H₄³⁺ as an irregular planar cluster: a two-sided bound from Temple's inequality, with the next level bounded by Sturmians

An electron moves around these fixed nuclei, with positions (x, y, z) in bohr:
  1: charge 1 at (−1.9, 0, 0)
  2: charge 1 at (−0.2, −0.3, 0)
  3: charge 1 at (0.7, 0.7, 0)
  4: charge 1 at (1.4, −0.3, 0)
E is the ground-state energy. In atomic units, without the constant repulsion between the nuclei, H = −∇²/2 + V, where V is the sum over the nuclei of −(charge)/(distance from the nucleus). Write Δ for ∇².
A variational calculation with many Gaussians gives E ≈ −2.5580 (computed). It guides the search, but the proof does not rely on it. The task is to bound E from both sides, without a basis set. Proved bounds are rounded outwards at each step, and the window comes from the printed bounds.

Let E₁ be the next level among states that are even in z, as the lowest one is. On these states (H − E)(H − E₁) ≥ 0, as no level lies between. For a trial state with mean ⟨H⟩ < E₁ and variance σ² = ⟨H²⟩ − ⟨H⟩², that gives
  ⟨H⟩ − σ²/(E₁ − ⟨H⟩) ≤ E ≤ ⟨H⟩ (Temple's inequality).
E₁ may be replaced by a proved lower bound that is still above ⟨H⟩, but not by a variational estimate, which is too high. So first bound E₁ from below.

Let T = (k² − ∇²)/2. By the Birman–Schwinger principle, H has as many levels below −k²/2 as −kT⁻¹V has eigenvalues above k. For one nucleus of charge Z, that operator's eigenvalues are Z/n, and its eigenfunctions are the Sturmians of shell n, which are hydrogen-like orbitals that all have the exponent k. Keep the shells n ≤ N on each nucleus, and raise its other eigenvalues to Z/(N + 1). In the inner product ⟨f|T|g⟩, that gives
  −kT⁻¹V ≤ C + F,
where the number C is the sum of Z/(N + 1) over the nuclei, and F is the sum of Z(1/n − 1/(N + 1)) times the projection on each shell that is kept. F has finite rank, so its eigenvalues are those of a small matrix of the Sturmians' overlaps. These are polynomials times exponentials, such as (1 + kR) exp(−kR) for two 1s Sturmians a distance R apart. If C plus F's second largest eigenvalue on these states is at most k, then E₁ ≥ −k²/2. Here are the smallest such k, rounded up, as shells are added:
  N | size of the matrix | C | k | F's two largest eigenvalues | −k²/2, rounded down
  1 | 4 | 2.000 | 2.52 | 0.647, 0.511 | −3.18
  2 | 16 | 1.333 | 2.09 | 1.114, 0.749 | −2.19
  3 | 40 | 1.000 | 1.97 | 1.435, 0.966 | −1.95
At k = 1.97, the condition was verified in interval arithmetic, which proves E₁ ≥ −1.95.

Terms that are alike share a coefficient, and are written as sums:
  Σ is over all the nuclei
  Σ_A is over nucleus 1
  Σ_B is over nucleus 2
  Σ_D is over nucleus 4
  Σ_K is over the pair (3, 4), 1.2 apart
  Σ_L is over the pair (2, 3), 1.3 apart
  Σ_M is over the pair (2, 4), 1.6 apart
  Σ_N is over the pair (1, 2), 1.7 apart
Inside a sum, a is the electron's distance from the first nucleus and b from the second. So |∇a| = 1 and Δa = 2/a, and c = ∇a·∇b is the cosine of the angle between the directions to the two nuclei. Also r² = x² + y² + z².

Now take ψ = P, with P a combination of Slater-like functions, so that Hψ = VP − ΔP/2. The variance is the mean square of Hψ/ψ − ⟨H⟩, the deviation of the local energy. The tables of regions show where that is large, but do not steer the search. Each round scans a fixed list of functions, with exponents and constants sized from the variational calculation, skipping any that are nearly combinations of those in use. Of the candidates that do not raise ⟨H⟩ too far, it keeps the one that gives the least σ². The others shown are sampled afterwards, favouring a low σ² or ⟨H⟩ but leaving out near-ties with the one kept. These rounds are only computed, and the last state is then treated rigorously.

Using the computed E, draw an exponent at random near 0.9√(−2E), and round it. Start with equal orbitals on all the nuclei, P = Σ(exp(−2a)).
Then ⟨H⟩ ≈ −2.34 and σ² ≈ 1.9. Temple's correction is about 1.9/0.39 ≈ 4.9.

Round 1. The variance comes from these regions:
  region | probability | share of σ² | mean deviation there
  within 0.5 of nucleus 1 | 5% | 32% | 2.3
  within 0.5 of nucleus 2 | 8% | 17% | 0.7
  within 0.5 of nucleus 3 | 8% | 17% | 0.7
  within 0.5 of nucleus 4 | 7% | 20% | 1.0
  in between | 71% | 14% | −0.4
  over 2 from every nucleus | 1% | under 0.5% | −0.23
Some of the candidates have these Laplacians:
  f = Σ_L(exp(−a − b)), Δf = Σ_L((−2/a − 2/b + 2 + 2c) exp(−a − b)).
  f = Σ_B(a exp(−6a)), Δf = Σ_B((2/a − 24 + 36a) exp(−6a)).
  f = Σ_L((a + b) exp(−a − b)), Δf = Σ_L((2/a + 2/b − 8 − 2a/b − 2b/a + 2a + 2b − 4c + 2ac + 2bc) exp(−a − b)).
  f = Σ_M(exp(−1.5a − 1.5b)), Δf = Σ_M((−3/a − 3/b + 4.5 + 4.5c) exp(−1.5a − 1.5b)).
  f = Σ_B(exp(−3a)), Δf = Σ_B((9 − 6/a) exp(−3a)).
  f = Σ_L(exp(−2a)/(3 + b)), Δf = Σ_L((−4/(a(3 + b)) + 4/(3 + b) − 2/(b(3 + b)²) + 4c/(3 + b)² + 2/(3 + b)³) exp(−2a)).
With the coefficients that minimize σ² for each of the 90 candidates, the results include:
  function | its coefficient | ⟨H⟩ | σ²
  Σ_L(exp(−a − b)) | 16 | −2.486 | 0.251
  Σ_B(a exp(−6a)) | 0.88 | −2.333 | 1.82
  Σ_L((a + b) exp(−a − b)) | 3.7 | −2.500 | 0.159
  Σ_M(exp(−1.5a − 1.5b)) | 10 | −2.371 | 1.41
  Σ_B(exp(−3a)) | −0.37 | −2.322 | 1.71
  Σ_L(exp(−2a)/(3 + b)) | 1.5 | −2.363 | 1.88
Keep Σ_L((a + b) exp(−a − b)). Rounded, P = Σ(exp(−2a)) + 4 Σ_L((a + b) exp(−a − b)).
Then ⟨H⟩ ≈ −2.50 and σ² ≈ 0.16. Temple's correction is about 0.16/0.55 ≈ 0.29.

Round 2. The variance comes from these regions:
  region | probability | share of σ² | mean deviation there
  within 0.5 of nucleus 1 | 1% | 21% | 1.0
  within 0.5 of nucleus 2 | 6% | 11% | −0.4
  within 0.5 of nucleus 3 | 6% | 13% | −0.4
  within 0.5 of nucleus 4 | 3% | 6% | −0.5
  in between | 81% | 46% | 0.05
  over 2 from every nucleus | 3% | 3% | 0.39
Some of the candidates have these Laplacians:
  f = Σ_L((a + b)² exp(−a − b)), Δf = Σ_L((4(a + b)/a − 2(a + b)²/a + 4(a + b)/b − 2(a + b)²/b + 4(1 + c) − 8(1 + c)(a + b) + 2(1 + c)(a + b)²) exp(−a − b)).
  f = Σ_K((a − b)² exp(−a − b)), Δf = Σ_K((4(a − b)/a − 2(a − b)²/a − 4(a − b)/b − 2(a − b)²/b + 4(1 − c) + 2(1 + c)(a − b)²) exp(−a − b)).
  f = Σ_N(b exp(−2a)), Δf = Σ_N((2/b − 4b/a + 4b − 4c) exp(−2a)).
  f = Σ_L(exp(−2a − b)), Δf = Σ_L((−4/a − 2/b + 5 + 4c) exp(−2a − b)).
  f = Σ_D(a² exp(−6a)), Δf = Σ_D((6 − 36a + 36a²) exp(−6a)).
With the coefficients that minimize σ² for each of the 89 candidates, the results include:
  function | its coefficient | ⟨H⟩ | σ²
  Σ_L((a + b)² exp(−a − b)) | −0.72 | −2.527 | 0.121
  Σ_K((a − b)² exp(−a − b)) | no gain (meaning under about 1%)
  Σ_N(b exp(−2a)) | −0.38 | −2.515 | 0.115
  Σ_L(exp(−2a − b)) | 3.2 | −2.511 | 0.120
  Σ_L(exp(−a − b)) | 6.0 | −2.524 | 0.0798
  Σ_D(a² exp(−6a)) | 2.5 | −2.502 | 0.156
Keep Σ_L(exp(−a − b)). Rounded, P = Σ(exp(−2a)) + 3 Σ_L((a + b) exp(−a − b)) + 6 Σ_L(exp(−a − b)).
Then ⟨H⟩ ≈ −2.52 and σ² ≈ 0.080. Temple's correction is about 0.080/0.57 ≈ 0.14.

Round 3. The variance comes from these regions:
  region | probability | share of σ² | mean deviation there
  within 0.5 of nucleus 1 | 1% | 24% | 0.9
  within 0.5 of nucleus 2 | 8% | 1% | −0.01
  within 0.5 of nucleus 3 | 8% | 2% | −0.02
  within 0.5 of nucleus 4 | 2% | 23% | −0.8
  in between | 79% | 48% | 0.01
  over 2 from every nucleus | 2% | 2% | 0.29
Some of the candidates have these Laplacians:
  f = Σ_K(exp(−0.4a − 1.6b)), Δf = Σ_K((−0.8/a − 3.2/b + 0.16(17 + 8c)) exp(−0.4a − 1.6b)).
  f = Σ_K(exp(−1.5a − 1.5b)), Δf = Σ_K((−3/a − 3/b + 4.5 + 4.5c) exp(−1.5a − 1.5b)).
  f = Σ_L((a − b)² exp(−a − b)), Δf = Σ_L((4(a − b)/a − 2(a − b)²/a − 4(a − b)/b − 2(a − b)²/b + 4(1 − c) + 2(1 + c)(a − b)²) exp(−a − b)).
  f = Σ_K(exp(−a − b)), Δf = Σ_K((−2/a − 2/b + 2 + 2c) exp(−a − b)).
With the coefficients that minimize σ² for each of the 88 candidates, the results include:
  function | its coefficient | ⟨H⟩ | σ²
  Σ_K(exp(−0.4a − 1.6b)) | 3.0 | −2.544 | 0.0487
  Σ_K(exp(−1.5a − 1.5b)) | 5.3 | −2.538 | 0.0482
  Σ_N(b exp(−2a)) | −0.36 | −2.530 | 0.0567
  Σ_L((a − b)² exp(−a − b)) | 0.23 | −2.523 | 0.0786
  Σ_K(exp(−a − b)) | 5.7 | −2.543 | 0.0374
Keep Σ_K(exp(−a − b)). Rounded, P = Σ(exp(−2a)) + 3 Σ_L((a + b) exp(−a − b)) + 8 Σ_L(exp(−a − b)) + 6 Σ_K(exp(−a − b)).
Then ⟨H⟩ ≈ −2.542 and σ² ≈ 0.037. Temple's correction is about 0.037/0.59 ≈ 0.063.

Round 4. The variance comes from these regions:
  region | probability | share of σ² | mean deviation there
  within 0.5 of nucleus 1 | under 0.5% | 21% | 0.7
  within 0.5 of nucleus 2 | 6% | 13% | −0.22
  within 0.5 of nucleus 3 | 10% | 7% | 0.13
  within 0.5 of nucleus 4 | 4% | 11% | −0.24
  in between | 78% | 45% | 0.01
  over 2 from every nucleus | 2% | 3% | 0.24
Some of the candidates have these Laplacians:
  f = Σ_A(a³ exp(−2a)), Δf = Σ_A((12a − 16a² + 4a³) exp(−2a)).
  f = Σ_M(exp(−1.6a − 0.4b)), Δf = Σ_M((−3.2/a − 0.8/b + 0.16(17 + 8c)) exp(−1.6a − 0.4b)).
  f = Σ_A(exp(−3a)), Δf = Σ_A((9 − 6/a) exp(−3a)).
  f = Σ_A(exp(−2a)/(1 + a)), Δf = Σ_A((−4/(a(1 + a)) + 4/(1 + a) − 2/(a(1 + a)²) + 4/(1 + a)² + 2/(1 + a)³) exp(−2a)).
  f = Σ_N(exp(−2b)/(1 + a)), Δf = Σ_N((−4/(b(1 + a)) + 4/(1 + a) − 2/(a(1 + a)²) + 4c/(1 + a)² + 2/(1 + a)³) exp(−2b)).
With the coefficients that minimize σ² for each of the 87 candidates, the results include:
  function | its coefficient | ⟨H⟩ | σ²
  Σ_A(a³ exp(−2a)) | no gain
  Σ_N(b exp(−2a)) | −0.37 | −2.5444 | 0.0238
  Σ_M(exp(−1.6a − 0.4b)) | 2.5 | −2.5492 | 0.0262
  Σ_A(exp(−3a)) | −0.44 | −2.5446 | 0.0251
  Σ_A(exp(−2a)/(1 + a)) | −0.46 | −2.5446 | 0.0251
  Σ_N(exp(−2b)/(1 + a)) | 2.2 | −2.5461 | 0.0300
Keep Σ_N(b exp(−2a)). Rounded, P = Σ(exp(−2a)) + 2.4 Σ_L((a + b) exp(−a − b)) + 5 Σ_L(exp(−a − b)) + 4 Σ_K(exp(−a − b)) − 0.4 Σ_N(b exp(−2a)).
Then ⟨H⟩ ≈ −2.544 and σ² ≈ 0.024. Temple's correction is about 0.024/0.59 ≈ 0.041.

Round 5. The variance comes from these regions:
  region | probability | share of σ² | mean deviation there
  within 0.5 of nucleus 1 | under 0.5% | 2% | −0.2
  within 0.5 of nucleus 2 | 6% | 8% | −0.16
  within 0.5 of nucleus 3 | 10% | 13% | 0.13
  within 0.5 of nucleus 4 | 5% | 9% | −0.14
  in between | 77% | 64% | within ±0.005
  over 2 from every nucleus | 2% | 4% | 0.25
Some of the candidates have these Laplacians:
  f = Σ_L(exp(−0.4a − 1.6b)), Δf = Σ_L((−0.8/a − 3.2/b + 0.16(17 + 8c)) exp(−0.4a − 1.6b)).
  f = Σ_K(exp(−2b)/(1 + a)), Δf = Σ_K((−4/(b(1 + a)) + 4/(1 + a) − 2/(a(1 + a)²) + 4c/(1 + a)² + 2/(1 + a)³) exp(−2b)).
  f = Σ_D(a² exp(−3a)), Δf = Σ_D((6 − 18a + 9a²) exp(−3a)).
  f = Σ_M(b exp(−2a)), Δf = Σ_M((2/b − 4b/a + 4b − 4c) exp(−2a)).
With the coefficients that minimize σ² for each of the 86 candidates, the results include:
  function | its coefficient | ⟨H⟩ | σ²
  Σ_L(exp(−0.4a − 1.6b)) | −0.95 | −2.5483 | 0.0192
  Σ_K(exp(−2b)/(1 + a)) | 0.38 | −2.5449 | 0.0233
  Σ_M(exp(−1.5a − 1.5b)) | 4.3 | −2.5495 | 0.0141
  Σ_D(a² exp(−3a)) | no gain
  Σ_M(b exp(−2a)) | 0.11 | −2.5451 | 0.0232
Keep Σ_M(exp(−1.5a − 1.5b)). Rounded, P = Σ(exp(−2a)) + 2.7 Σ_L((a + b) exp(−a − b)) + 6 Σ_L(exp(−a − b)) + 4 Σ_K(exp(−a − b)) − 0.36 Σ_N(b exp(−2a)) + 4 Σ_M(exp(−1.5a − 1.5b)).
Then ⟨H⟩ ≈ −2.549 and σ² ≈ 0.014. Temple's correction is about 0.014/0.60 ≈ 0.023.
One more round still finds a gain, but only five rounds were planned, so stop here.

For the last state kept, integration with interval arithmetic on boxes, with separate bounds at the nuclei and far away, gives −2.5502 ≤ ⟨H⟩ ≤ −2.5483 and σ² ≤ 0.0147. Temple's correction is at most 0.0147/0.598 ≤ 0.0246, which proves −2.5748 ≤ E ≤ −2.5483, a window of 0.027.